A sum of squares for a p-wave superconductor on an open chain of four sites

The c are fermion operators, and n = c†c. The number of particles is free. Enclose the lowest eigenvalue E₀ of
  (a) H = n₁ + n₂ + n₃ + n₄ + (c₂c₁ + c₃c₂ + c₄c₃ − c†₁c₂ − c†₂c₃ − c†₃c₄ + h.c.)
  (b) H = −n₁ − n₄ + (c₂c₁ + 2c₃c₂ + c₄c₃ − c†₁c₂ − c†₂c₃ − c†₃c₄ + h.c.)

Bounds are rounded outwards (lower ones down, upper ones up). Unless stated otherwise, percentages come from the rounded numbers as printed.

(a) The aim is to write the energy as a constant plus squares A†A, whose means cannot be negative. H is unchanged by complex conjugation. Average the ground state over the group that this generates, and write ≃ between operators that then have equal means. Then H ≃ n₁ + n₂ + n₃ + n₄ + 2c₂c₁ + 2c₃c₂ + 2c₄c₃ − 2c†₁c₂ − 2c†₂c₃ − 2c†₃c₄. Take
  A₁ = c₂ − 7c₃ + 7c₄ + c†₂ − 2c†₃ − 3c†₄
    A₁†A₁ = 14 + 45n₃ + 40n₄ + (5c₃c₂ − 10c₄c₂ + 35c₄c₃ − 5c†₂c₃ + 10c†₂c₄ − 55c†₃c₄ + h.c.) ≃ 14 + 45n₃ + 40n₄ + 10c₃c₂ − 20c₄c₂ + 70c₄c₃ − 10c†₂c₃ + 20c†₂c₄ − 110c†₃c₄
  A₂ = 3c₁ − 2c₃ − c₄ + c†₁ + 3c†₂ + 2c†₃
    A₂†A₂ = 14 + 8n₁ − 9n₂ + n₄ + (9c₂c₁ + 8c₃c₁ + c₄c₁ + 6c₃c₂ + 3c₄c₂ + 2c₄c₃ − 3c†₁c₂ − 8c†₁c₃ − 3c†₁c₄ − 6c†₂c₃ + 2c†₃c₄ + h.c.) ≃ 14 + 8n₁ − 9n₂ + n₄ + 18c₂c₁ + 16c₃c₁ + 2c₄c₁ + 12c₃c₂ + 6c₄c₂ + 4c₄c₃ − 6c†₁c₂ − 16c†₁c₃ − 6c†₁c₄ − 12c†₂c₃ + 4c†₃c₄
  A₃ = 3c₁ − 5c₂ + 2c₃ + c₄ + c†₁ − 2c†₃
    A₃†A₃ = 5 + 8n₁ + 25n₂ + n₄ + (5c₂c₁ − 8c₃c₁ − c₄c₁ + 10c₃c₂ + 2c₄c₃ − 15c†₁c₂ + 8c†₁c₃ + 3c†₁c₄ − 10c†₂c₃ − 5c†₂c₄ + 2c†₃c₄ + h.c.) ≃ 5 + 8n₁ + 25n₂ + n₄ + 10c₂c₁ − 16c₃c₁ − 2c₄c₁ + 20c₃c₂ + 4c₄c₃ − 30c†₁c₂ + 16c†₁c₃ + 6c†₁c₄ − 20c†₂c₃ − 10c†₂c₄ + 4c†₃c₄
Let W = 2A₁†A₁ + 5A₂†A₂ + 5A₃†A₃, and compare it with the energy term by term:
operator | coefficient in W | in 90H
c†₁c₂ | 5·(−6) + 5·(−30) = −180 | −180
c†₂c₃ | 2·(−10) + 5·(−12) + 5·(−20) = −180 | −180
c†₃c₄ | 2·(−110) + 5·4 + 5·4 = −180 | −180
c₂c₁ | 5·18 + 5·10 = 140 | 180
c₃c₂ | 2·10 + 5·12 + 5·20 = 180 | 180
c₄c₃ | 2·70 + 5·4 + 5·4 = 180 | 180
n₁ | 5·8 + 5·8 = 80 | 90
n₂ | 5·(−9) + 5·25 = 80 | 90
n₃ | 2·45 = 90 | 90
n₄ | 2·40 + 5 + 5 = 90 | 90
c†₂c₄ | 2·20 + 5·(−10) = −10 | 0
c₄c₂ | 2·(−20) + 5·6 = −10 | 0
c†₁c₃ | 5·(−16) + 5·16 = 0 | 0
c†₁c₄ | 5·(−6) + 5·6 = 0 | 0
c₃c₁ | 5·16 + 5·(−16) = 0 | 0
c₄c₁ | 5·2 + 5·(−2) = 0 | 0
1 | 2·14 + 5·14 + 5·5 = 123 | 0
So 90H ≃ W − 123 + 10n₁ + 10n₂ + 40c₂c₁ + 10c₄c₂ + 10c†₂c₄. As ⟨W⟩ ≥ 0 and products of n's have means in [0, 1] and the other terms in [−½, ½], E₀ ≥ (−123 − 20 − 5 − 5)/90 = −17/10 = −1.7.

For an upper bound, take the state (unnormalized; a ket lists its sites' occupations, and its own creation operators stand in the order of those sites):
  6|0000⟩ − 3|1100⟩ − 2|1010⟩ − 2|1001⟩ − 3|0110⟩ − 2|0101⟩ − 3|0011⟩ + |1111⟩ on sites 1, 2, 3 and 4, with ⟨c†₁c₂⟩ = ⟨c†₃c₄⟩ = 5/38, ⟨c†₂c₃⟩ = 3/19, ⟨c₂c₁⟩ = ⟨c₄c₃⟩ = −21/76, ⟨c₃c₂⟩ = −5/19, ⟨n₁⟩ = ⟨n₄⟩ = 9/38, ⟨n₂⟩ = ⟨n₃⟩ = 23/76
This gives −4·(5/38) − 2·(3/19) = −16/19 from the hopping, 4·(−21/76) + 2·(−5/19) = −31/19 from the pairing and 2·(9/38) + 2·(23/76) = 41/38 from the site terms. So ⟨H⟩ = −53/38 ≤ −1.3947.

Hence −1.7 ≤ E₀ ≤ −1.3947, a gap of 12% of the energy that the trial state gains by hopping and pairing (2.474). Numerically (uncertified) E₀ ≈ −1.4270, so the lower bound has 89% of the slack. Of the unrounded lower bound's slack in the ground state, in shares rounded to add up, the squares in turn hold 3%, 3%, 2%, and the leftover terms 92%.

(b) Average as before. Then H ≃ −n₁ − n₄ + 2c₂c₁ + 4c₃c₂ + 2c₄c₃ − 2c†₁c₂ − 2c†₂c₃ − 2c†₃c₄. Take
  A₁ = 3c₁ − 4c₂ + 6c†₁ + 4c†₂ + 2c†₄
    A₁†A₁ = 56 − 27n₁ − 4n₄ + (36c₂c₁ + 6c₄c₁ − 8c₄c₂ − 36c†₁c₂ − 12c†₁c₄ − 8c†₂c₄ + h.c.) ≃ 56 − 27n₁ − 4n₄ + 72c₂c₁ + 12c₄c₁ − 16c₄c₂ − 72c†₁c₂ − 24c†₁c₄ − 16c†₂c₄
  A₂ = c₁ − 2c₂ − 5c₃ + 2c₄ + c†₁ + 2c†₂ − 5c†₃ − 6c†₄
    A₂†A₂ = 66 − 32n₄ + (4c₂c₁ − 8c₄c₁ + 20c₃c₂ + 8c₄c₂ + 40c₄c₃ − 4c†₁c₂ + 8c†₁c₄ + 20c†₂c₃ + 8c†₂c₄ − 40c†₃c₄ + h.c.) ≃ 66 − 32n₄ + 8c₂c₁ − 16c₄c₁ + 40c₃c₂ + 16c₄c₂ + 80c₄c₃ − 8c†₁c₂ + 16c†₁c₄ + 40c†₂c₃ + 16c†₂c₄ − 80c†₃c₄
  A₃ = c₂ − c₃ + c†₂ + c†₃
    A₃†A₃ = 2 + (2c₃c₂ − 2c†₂c₃ + h.c.) ≃ 2 + 4c₃c₂ − 4c†₂c₃
Let W = A₁†A₁ + A₂†A₂ + 30A₃†A₃:
operator | in W | in 40H
c†₁c₂ | −72 − 8 = −80 | −80
c†₂c₃ | 40 + 30·(−4) = −80 | −80
c†₃c₄ | −80 | −80
c₂c₁ | 72 + 8 = 80 | 80
c₃c₂ | 40 + 30·4 = 160 | 160
c₄c₃ | 80 | 80
n₁ | −27 | −40
n₄ | −4 − 32 = −36 | −40
c₄c₁ | 12 − 16 = −4 | 0
c₄c₂ | −16 + 16 = 0 | 0
c†₁c₄ | −24 + 16 = −8 | 0
c†₂c₄ | −16 + 16 = 0 | 0
1 | 56 + 66 + 30·2 = 182 | 0
So 40H ≃ W − 182 − 13n₁ − 4n₄ + 4c₄c₁ + 8c†₁c₄. Thus E₀ ≥ (−182 − 13 − 4 − 2 − 4)/40 = −41/8 = −5.125.

For an upper bound, take the state:
  2|0000⟩ − 3|1100⟩ − 3|1010⟩ − 7|1001⟩ − 2|0110⟩ − 3|0101⟩ − 3|0011⟩ + 7|1111⟩ on sites 1, 2, 3 and 4, with ⟨c†₁c₂⟩ = ⟨c†₃c₄⟩ = 27/142, ⟨c†₂c₃⟩ = 9/71, ⟨c₂c₁⟩ = ⟨c₄c₃⟩ = −27/142, ⟨c₃c₂⟩ = −53/142, ⟨n₁⟩ = ⟨n₄⟩ = 58/71
This gives −4·(27/142) − 2·(9/71) = −72/71 from the hopping, 4·(−27/142) + 4·(−53/142) = −160/71 from the pairing and −2·(58/71) = −116/71 from the site terms. So ⟨H⟩ = −348/71 ≤ −4.9014.

Hence −5.125 ≤ E₀ ≤ −4.9014, a gap of 6.8% of the energy that the trial state gains by hopping and pairing (3.268). Numerically E₀ ≈ −4.9032, so the lower bound has over 99% of the slack. The squares hold 4%, 12%, 0%, and the leftover terms 84%.